Lehmann's bounds on two ¹Σg⁺ levels of two electrons on four charges 2/3 (line, R = 2.5 bohr)

Two electrons move in the continuum around fixed point charges: X(1), X(2), X(3) and X(4) lie on a line in that order, with spacing R, where R = 2.5. In atomic units Ĥ = h₁ + h₂ + 1/r₁₂, with h = −∇²/2 − (2/3)/r_X(1) − (2/3)/r_X(2) − (2/3)/r_X(3) − (2/3)/r_X(4). Energies omit the Coulomb energy among the centres, 3·(4/9)/2.5 + 2·(4/9)/5 + (4/9)/7.5 ≈ 0.770. The point group is D∞h, of whose rotations about the z axis only multiples of 45° are used to sort the states. In the sector ¹Σg⁺ (totally symmetric), the levels are E₀ ≤ E₁ ≤ …, with each multiplet counted once. Enclose the lowest few together.

Energy bounds are rounded outwards (lower ones and ρ down, upper ones up), and certified gaps are rounded up. The height above E₀ and its percentage come from the printed bounds.

The states of h below −0.176 are counted by the eigenvalues above 1 of its Birman–Schwinger kernel. Expanding that in 1540 Sturmians, with a bound on the rest, shows that eigenvalue number 28 is at most 0.984, so there are only 27: 5×σg + 4×σu + 3×πu + 2×πg + 2×δg + δu + φu. Gaussian orbitals |i⟩ approximate those, and πu + σu + σg + πg more allow for correlation. Bounds on their residuals prove h ≥ Σ eᵢ|i⟩⟨i| − 0.176(1 − P), where P projects on all 33. These are the main ones used below, with their radius about the centre of charge, their mean inverse distance from each kind of centre (which shows where they sit) and their e:

orbital | √⟨r²⟩ | ⟨1/r_X(1)⟩ | ⟨1/r_X(2)⟩ | e
1σg | 2.29 | 0.31 | 0.62 | −0.9179
1σu | 3.29 | 0.42 | 0.45 | −0.7598
2σg | 4.06 | 0.44 | 0.35 | −0.5807
2σu | 4.7 | 0.33 | 0.40 | −0.4128
3σg | 5.1 | 0.20 | 0.26 | −0.3833
4σg | 7.9 | 0.18 | 0.18 | −0.2668

Without repulsion a configuration has its bare energy, the sum of its e. A state with an electron outside P is only known to lie above −0.9179 − 0.176 = −1.0939, a ceiling on every bound from these orbitals. Bazley's projection restores part of the repulsion: by Cauchy–Schwarz, 1/r₁₂ is at least the operator that is (Q r₁₂ Q)⁻¹ on a set Q of configurations and 0 elsewhere, so that replacement lowers every level.

Alone in Q, a configuration is lifted by 1/⟨r₁₂⟩, which is less than its true ⟨1/r₁₂⟩, while the others stay at their bare energies. The lowest few are:

sector | configuration | bare | ⟨r₁₂⟩ | bare + 1/⟨r₁₂⟩ | ⟨1/r₁₂⟩
¹Σg⁺ | (1σg)² | −0.9179 − 0.9179 = −1.8358 | 2.921 | −1.49 | 0.458
¹Σg⁺ | (1σu)² | −0.7598 − 0.7598 = −1.5196 | 4.118 | −1.28 | 0.361
¹Σg⁺ | 1σg 2σg | −0.9179 − 0.5807 = −1.4986 | 4.101 | −1.25 | 0.366
¹Σg⁺ | 1σg 3σg | −0.9179 − 0.3833 = −1.3012 | 5.197 | −1.11 | 0.247
¹Σg⁺ | 1σg 4σg | −0.9179 − 0.2668 = −1.1847 | 7.663 | −1.05 | 0.177
¹Σg⁺ | 1σu 2σu | −0.7598 − 0.4128 = −1.1726 | 4.866 | −0.97 | 0.346
¹Σg⁺ | (2σg)² | −0.5807 − 0.5807 = −1.1614 | 5.017 | −0.96 | 0.317

That projection supplies a ρ ≤ Eₙ. Take the lowest n Ritz functions ψ of K correlated Gaussians, with upper bounds λ and residuals r = (Ĥ − λ)ψ. If their matrix of (Ĥ − x)(Ĥ − ρ) has k negative eigenvalues, then at least k levels lie between x and ρ, so Eₙ₋ₖ > x. That is Lehmann's bound. Even with half its kinetic energy, h is certified to stay above −1.21. So with T the electrons' kinetic energy and any s > 0, Ĥ + c ≥ (T + s)/2 for c = 2.42 + s/2. Dividing the product by Ĥ + c gives a weighted bound, in which (ρ + c)μ takes the place of ‖r‖² when x is near λ, for a certified μ ≥ 2⟨r|(T + s)⁻¹|r⟩. For comparison, "one by one" estimates the gap from applying that to single functions from the top down, each taking as its ρ the better of the result for the level above and Bazley's bound on it.

¹Σg⁺ has 6·7/2 (σg⊗σg) + 5·6/2 (σu⊗σu) + 4·5/2 (πu⊗πu) + 3·4/2 (πg⊗πg) + 2·3/2 (δg⊗δg) + 1·2/2 (δu⊗δu) + 1·2/2 (φu⊗φu) = 57 configurations. With Q made from the lowest orbitals:

orbitals | size of Q | E₀ ≥ | E₁ ≥ | E₂ ≥
1 | 1 | −1.5196 | −1.4986 | −1.4935
2 | 2 | −1.4986 | −1.4956 | −1.3012
3 | 4 | −1.4956 | −1.3012 | −1.2664
5 | 5 | −1.4937 | −1.3012 | −1.2655
7 | 10 | −1.4919 | −1.2595 | −1.1847
12 | 15 | −1.4918 | −1.2590 | −1.1847
18 | 29 | −1.4905 | −1.2573 | −1.1607
27 | 39 | −1.4904 | −1.2565 | −1.1605
30 | 48 | −1.4885 | −1.2544 | −1.1599
33 | 57 | −1.4869 | −1.2528 | −1.1590

Take n = 2, ρ = −1.159, s = 0.5 and c = 2.67. In brackets is each Ritz value's gap to its weighted lower bound, with both rounded outwards:

K | λ₀ | λ₁ | seconds
8 | −1.468 (0.176) | −1.229 (0.311) | 0.2
16 | −1.4791 (0.0323) | −1.238 (0.148) | 0.5
32 | −1.4814 (0.0071) | −1.241 (0.033) | 1.3
64 | −1.4819 (0.0011) | −1.2423 (0.0052) | 3.9
128 | −1.48201 (0.00012) | −1.24248 (0.00052) | 12
256 | −1.4820240 (0.0000099) | −1.242497 (0.000054) | 45

At K = 256, the certified gaps compare with the estimates from the matrix's diagonal alone:

level | ‖r‖²/(ρ − λ) | unweighted gap | μ(ρ + c)/(ρ − λ) | weighted gap | one by one
E₀ | 0.00396/0.3230240 ≈ 0.012 | 0.013 | 2.10×10⁻⁶·1.511/0.3230240 ≈ 9.8×10⁻⁶ | 0.0000099 | 1.3×10⁻⁵
E₁ | 0.00398/0.083497 ≈ 0.048 | 0.048 | 2.95×10⁻⁶·1.511/0.083497 ≈ 5.3×10⁻⁵ | 0.000054 | 5.3×10⁻⁵

level | leading configurations (uncertified) | best enclosure | height above E₀
E₀ | (1σg)² 76%, (1σu)² 12% | [−1.4820339, −1.4820240] | —
E₁ | (1σu)² 42%, 1σg 2σg 22% | [−1.242551, −1.242497] | [0.2394730, 0.2395369] (±0.013%)